Delsarte–Yudin and Cohn–Woo three-point bounds for 20 particles on the sphere S¹¹ with the Coulomb repulsion 1/r

N = 20 classical particles lie on the unit sphere in ℝ¹², and r is the chord between two. The energy E sums 1/r over all 190 pairs, and E₀ is its minimum.

Bounds are rounded outwards (lower ones down, upper ones up). The percentages that pairs and triples leave or close come from the printed bounds.

With t = x·y = 1 − r²/2, a pair has f(t) = 1/(2 − 2t)^(1/2). The zonal polynomials of S¹¹ are P₁ = t, P₂ = (12t² − 1)/11, P₃ = (14t³ − 3t)/11, P₄ = (224t⁴ − 84t² + 3)/143, … By the addition theorem, each structure factor S_k = 1 + (1/10) Σ_pairs P_k(t) is a sum of squares. For h = Σ c_k P_k,
E = 200 c₀ − 10 h(1) + Σ_pairs (f − h) + 10 Σ_(k≥1) c_k S_k,
so E₀ ≥ 200 c₀ − 10 h(1) if h ≤ f and c₁, c₂, … ≥ 0.

Where should h touch f? The uniform moments are ⟨t^j⟩ = 0, 1/12, 0, … If S₁ to S_m vanished, a particle's 19 partners would have Σ t^j = 20⟨t^j⟩ − 1 = −1, 2/3, −1, … up to j = m. Rule m, the Gauss or Radau quadrature for these sums, puts w partners at each root t of a polynomial. As f's derivatives are nonnegative, its Hermite interpolant there is an h ≤ f. Each has c_k ≥ 0, and proves E₀ ≥ 10 Σ w f. The last column is the rule's own 1 + Σ w P_(m+1)(t), which no real configuration can make negative. All entries are calculated from the unrounded t and w.
m | polynomial | t (w) | f(t) | lower bound | S_(m+1)
1 | 19t + 1 | −1/19 (19) | 0.6892 | 130.94 | −0.67
2 | (t + 1)(54t + 1) | −1 (0.66), −0.019 (18.34) | 0.5000, 0.7006 | 131.798 | 0.43
At m = 3, 21t² + 33t + 1 has a root outside (−1, 1). Rule 2 has S₄ = 2.0, S₅ = 0.30, S₆ = 1.5, S₇ = 0.36, S₈ = 1.7, and nothing negative up to k = 14, so by duality those degrees add nothing.

For an explicit h of degree 2, round the nodes to −1, 0, 0 (doubled where h is tangent). Calculated unrounded and shown to 5 decimals, f's divided differences are
order 0: 0.5, 0.70711, 0.70711
order 1: 0.20711, 0.35355
order 2: 0.14645
h = 0.5 + 0.20711(t + 1) + 0.14645(t + 1)t
= 0.70711 + 0.35355t + 0.14645t²
= 0.71931 + 0.35355 P₁ + 0.13424 P₂.
Here f − h = (t + 1)t² f⁽³⁾(ξ)/6 ≥ 0, h(1) = 1.2071 and E₀ ≥ 131.79.

Could real particles follow rule 2? Call its shells A, B. The polynomials ℓ_a = Σ ℓ_ak P_k that are 1 on shell a and 0 on the others are −0.0189 − 1.0189 P₁, 1.0189 + 1.0189 P₁. Sums of their products would be uniform averages, so a pair in shell c, at t, would carry 20 Σ ℓ_ak ℓ_bk P_k(t)/n_k − ℓ_a(1)δ_bc − ℓ_b(1)δ_ac triangles with the other sides a and b, where n_k = 1, 12 counts harmonics. The table uses the unrounded t and ℓ.
ab on c | Gram determinant | count
AA on A | −4 | 0.352
AB on A | −1.037 | −0.692
BB on A | −0.001 | 19.032
AA on B | −1.037 | −0.025
AB on B | −0.001 | 0.685
BB on B | 0.999 | 16.654
The count is negative for AB on A and AA on B. The count is positive, although a negative determinant forbids the triangle, for AA on A, BB on A and AB on B.

For three distinct particles x, y, z let u = x·y, v = x·z, p = y·z − uv and q = (1 − u²)(1 − v²). The zonal polynomials of the azimuths about x become Q₀ = 1, Q₁ = p, Q₂ = (11p² − q)/10, Q₃ = (13p³ − 3pq)/10, Q₄ = (65p⁴ − 26p²q + q²)/40, Q₅ = (17p⁵ − 10p³q + pq²)/8, … Averaged over triples, M_k[i, j] = 18⟨u^i v^j Q_k⟩ + ⟨u^(i+j) (1 − u²)^k⟩ is positive semidefinite, by the same addition theorem, and the Gram determinant requires q ≥ p². A semidefinite program adds this up to total degree D, and interval arithmetic verifies its bound.
D | moments | nearest shells t (w) with w > 0.06, uncertified | lower bound | seconds
4 | 10 | −1 (0.7), −0.05 (6.2), −0.0008 (12.1) | 131.826 | 0.1
6 | 22 | −0.94 (0.8), −0.05 (5.5), −4×10⁻⁵ (12.8) | 131.861 | 0.3
8 | 40 | −1 (0.3), −0.96 (0.3), −0.33 (0.9), −0.01 (17.5) | 131.9017 | 0.6
10 | 66 | −1 (0.6), −0.25 (1.7), −1×10⁻⁵ (16.7) | 131.9029 | 0.98
12 | 101 | −1 (0.6), −0.25 (1.7), 0 (16.7) | 131.9030 | 2.3
14 | 146 | −1 (0.6), −0.25 (1.7), 0 (16.7) | no gain | 6.2

The best of 1000 numerical descents has, numerically, 2 kinds of site (12 + 8). Its pairs lie at t = −1 (×4), −1/2 (×12), 0 (×174), where f = 0.5000, 0.5774, 0.7071. Its verified energy gives 131.9030 ≤ E₀ ≤ 131.9648. Random positions average 139.478, so the correlation energy (the amount that the upper bound saves) is 7.513. Pairs alone leave 2.2% of the correlation energy. Triples close 16.8% of that at D = 4, 37.8% at D = 6, 62.2% at D = 8, 62.9% at D = 10, 62.9% at D = 12 and 62.9% at D = 14, leaving 0.82%.

At D = 6 the gain over pairs (uncertified) falls to 12% without M₁ and 20% without M₂. It stays above 95% without any one of q ≥ p², M₀ and M₃. At D = 14, S₁ to S₄ are 0, 0.028, 0.49, 1.9 in the relaxed optimum (where 0 means under 10⁻⁴) and 0, 0.036, 0.57, 1.7 in the trial. On the trial, the certificate's slack comes from M₂ (77%), penalized triangles (11%), pairs off the contacts (9%) and smaller terms (3%). No pair's slack can exceed the gap, so interval bounds on it show that a ground state has every r ≥ 0.76.